Young-diagram inequalities for the SU(4) chain

For each n ∈ ℤ, the site aₙ has four states (colours), P swaps two sites, and

H = Σₙ P(aₙ, aₙ₊₁).

Bound the ground-state energy per site, e, in exact rationals.

Bounds and percentage ranges are rounded outwards (lower ends down, upper ends up), but values after ≈ are rounded to the nearest. The gap and percentages come from the printed bounds.

Averaged over n, let x = ⟨P(aₙ, aₙ₊₁)⟩, so that e = x. A block here is two groups of sites, with one coupling inside each and one between them. The sum P(A) of all swaps in a group equals Σ(column − row) over the boxes of its Young diagram, which has at most four rows and is written by row lengths. The swaps across are P(A; B) = P(A ∪ B) − P(A) − P(B), and α⊗β → γ gives the diagrams of A, B and A ∪ B. A block's lowest level is a linear inequality on the means, and a linear program combines these.

Single bonds give x ≥ −1, so e ≥ −1. Such blocks of three, four, five or six gain nothing in x alone.

Bring in the uncoupled p = ⟨P(aₙ, aₙ₊₂)⟩, which must cancel in the end:
- P(a₁, a₂, a₄, a₅; a₃) is least for [211]⊗[1] → [2111], at −5 + 2 = −3, so x + p ≥ −3/2.
- 2P(a₁, a₃; a₂) − P(a₁, a₃) is least for [11]⊗[1] → [111], at 2(−3 + 1) − (−1) = −3, tied with [2]⊗[1] → [21], so 4x − p ≥ −3.
Then e = (1/5)(x + p) + (1/5)(4x − p) ≥ −3/10 − 3/5 = −9/10 = −0.9. An optimal point is x = −9/10, p = −3/5.

Bring in the uncoupled q = ⟨P(aₙ, aₙ₊₃)⟩ and r = ⟨P(aₙ, aₙ₊₄)⟩, which must cancel in the end:
- 4P(a₁, a₂, a₄, a₅; a₃) − P(a₁, a₂, a₄, a₅) is least for [211]⊗[1] → [2111], at 4(−5 + 2) − (−2) = −10, tied with [31]⊗[1] → [311] and [4]⊗[1] → [41], so 6x + 7p − 2q − r ≥ −10.
- 2P(a₂, a₃, a₄, a₅; a₁, a₆) + 3P(a₂, a₃, a₄, a₅) is least for [1111]⊗[11] → [2211], at 2(−5 + 6 + 1) + 3×(−6) = −14, tied with [1111]⊗[2] → [3111] and [211]⊗[2] → [2211], so 13x + 10p + 7q + 4r ≥ −14.
- 2P(a₁, a₅; a₃) − P(a₁, a₅) is least for [11]⊗[1] → [111], at 2(−3 + 1) − (−1) = −3, tied with [2]⊗[1] → [21], so 4p − r ≥ −3.
Then e = (73/360)(4x − p) + (7/360)(6x + 7p − 2q − r) + (1/180)(13x + 10p + 7q + 4r) + (1/360)(4p − r) ≥ −73/120 − 7/36 − 7/90 − 1/120 = −8/9 ≈ −0.8889. An optimal point is x = −8/9, p = −5/9, q = 0, r = 7/9.

All two-group blocks of up to six among seven consecutive sites, with 6 unknowns, stay at −8/9. The uncoupled p, q and r were picked with hindsight, by trying subsets of the means in this program's certificate.

From above, take products of antisymmetrized blocks. A swap is −1 inside one, and between blocks its mean is the chance of equal colours. Periods of 1, 2, 3 and 4 sites were searched.
- Single sites, repeated every two sites: give colour 1 to a₁ and colour 2 to a₂. Then x = 0, so e ≤ 0.
- Pairs, repeated every four sites: antisymmetrize a₁a₂ in colours {1, 2} and a₃a₄ in colours {3, 4}. Then x = (−2×1 + 2×0)/4 = −1/2, so e ≤ −1/2 = −0.5.
- Up to four sites, repeated every four sites: antisymmetrize a₁a₂a₃a₄ in a singlet. Then x = (−3×1 + 1/4)/4 = −11/16, so e ≤ −11/16 = −0.6875.

Numerically, weighted clusters of 8 sites certify e ≥ −0.866 (1 s), and a matrix-product state of bond dimension 32 certifies e ≤ −0.820 (1 s). The gap between the rational bounds −8/9 and −11/16 is 0.201, about 19% of the best upper bound's depth below the infinite-temperature energy of 0.25. By the numerical bounds, the rational lower bound's own error is 11 to 35% of that gap.

The matrix-product state has x = −0.821, p = −0.341, q = 0.171 and r = 0.364 (uncertified).